Building the Kantorovich potential of four electrons on 8 sites of a triangular lattice

A finite lattice model has four electrons, at most one per site. Along two unit vectors at 60°, the sites are A (2,0), B (1,1), C (1,2), D (2,2), E (0,3), F (1,3), G (2,3), H (0,4):

   A
  B
   C D
  E F G
   H

The gate-screened pair energy 200(1/r − 1/√(r² + 9)) is rounded to w = 137, 58, 45, 26, 20, 14 at squared distances r² = 1, 3, 4, 7, 9, 12. The mean occupations are ρ = A 0.6, B 0.85, C 0.25, D 0.4, E 0.55, F 0.3, G 0.6, H 0.45. A plan is a mixture of configurations (lists of occupied sites) with these means, and V is the least mean repulsion of any plan. No quantum state with these occupations has less.

The pair energies are
    B   C   D   E   F   G   H
A 137  58  45  26  26  20  14
B     137  58  58  45  26  26
C         137 137 137  58  58
D              58 137 137  45
E                 137  45 137
F                     137 137
G                          58

Given any potential u on the sites, call a configuration's repulsion minus its sum of u its net energy. If c is the lowest of the 70 net energies, averaging gives V ≥ c + Σ u_i ρ_i. Start from u = 0. The lowest configuration is ACGH, so V ≥ c = 58 + 20 + 14 + 58 + 58 + 58 = 266.

If every lowest configuration has at most k electrons in a set S, but ρ(S) > k, raising u on S by δ gains δ(ρ(S) − k), until a fuller configuration ties. Each step scans many sets for an S with a large gain. It lists the configurations that are lowest, then one that ties with them soonest and its present net energy. A site written twice counts double, and is raised by 2δ.
1. S = BCDEF has ρ = 2.35 but gets 1 from ACGH. ABEG has 2 there, at 312, so δ = 46. Now u = (0, 46, 46, 46, 46, 46, 0, 0), c = 220, V ≥ 328.1.
2. S = F has ρ = 0.3 but gets none from ABEG, ACGH. ABEF has 1 there, at 429 − 46 − 46 − 46 = 291, so δ = 71. Now u = (0, 46, 46, 46, 46, 117, 0, 0), c = 220, V ≥ 349.4.
3. S = BCDEFGH has ρ = 3.4 but gets 3 from ABEF, ABEG, ACGH, ADEF. BDEF has 4 there, at 493 − 46 − 46 − 46 − 117 = 238, so δ = 18. Now u = (0, 64, 64, 64, 64, 135, 18, 18), c = 166, V ≥ 356.6.
4. S = BC has ρ = 1.1 but gets at most 1 from ABEF, ABEG, ACGH, ADEF, BDEF. BCGH has 2 there, at 363 − 64 − 64 − 18 − 18 = 199, so δ = 33. Now u = (0, 97, 97, 64, 64, 135, 18, 18), c = 133, V ≥ 359.9.
5. S = ABCD has ρ = 2.1 but gets 2 from ABEF, ABEG, ACGH, BCGH, BDEF. ABDH has 3 there, at 325 − 97 − 64 − 18 = 146, so δ = 13. Now u = (13, 110, 110, 77, 64, 135, 18, 18), c = 107, V ≥ 361.2.
6. S = ABDFFGGH has ρ = 4.1 but gets 4 from ABDH, ABEF, ABEG, ACGH, BCGH, BDEF. BDFH has 5 there, at 448 − 110 − 77 − 135 − 18 = 108, so δ = 1. Now u = (14, 111, 110, 78, 64, 137, 20, 19), c = 103, V ≥ 361.3.

The lowest configurations can now be mixed into ρ, and such a plan attains the bound:
probability | configuration | repulsion | sum of u
0.35 | ABEG | 137 + 26 + 20 + 58 + 26 + 45 = 312 | 209
0.2 | BDEF | 58 + 58 + 45 + 58 + 137 + 137 = 493 | 390
0.15 | ACGH | 58 + 20 + 14 + 58 + 58 + 58 = 266 | 163
0.1 | ABDH | 137 + 45 + 14 + 58 + 26 + 45 = 325 | 222
0.1 | BCGH | 137 + 26 + 26 + 58 + 58 + 58 = 363 | 260
0.1 | BDFH | 58 + 45 + 26 + 137 + 45 + 137 = 448 | 345
Hence V = 0.35·312 + 0.2·493 + 0.15·266 + 0.1·325 + 0.1·363 + 0.1·448 = 361.3, which is 121.33 below the mean field, Σ_{i<j} w_ij ρ_i ρ_j ≈ 482.63. Relative to that 121.33, the gap was 79% initially, 27% after step 1, 3.9% after step 3 and 0.082% after step 5.

Since c doesn't depend on ρ, the same u is a tangent bound for every other density:
charge moved | tangent bound | exact | an optimal plan
0.1 from F to A | 361.3 − 0.1·123 = 349 | 349 | 0.35 ABEG + 0.2 ABDH + 0.2 BDEF + 0.15 ACGH + 0.1 BCGH
0.2 from F to E | 361.3 − 0.2·73 = 346.7 | 349.3 | 0.35 ABEG + 0.2 BDEH + 0.15 ACGH + 0.1 ABDE + 0.1 BCGH + 0.1 BDEF
0.3 from G to H | 361.3 − 0.3·1 = 361 | 363.2 | 0.3 BDEH + 0.2 ABEF + 0.15 ACGH + 0.1 ABDH + 0.1 ABFH + 0.1 BCGH + 0.05 ABEG
0.55 from E to D | 361.3 + 0.55·14 = 369 | 407.1 | 0.35 BDGH + 0.3 ABDF + 0.1 ABDG + 0.1 ACDH + 0.05 ABCG + 0.05 ACDG + 0.05 BCDG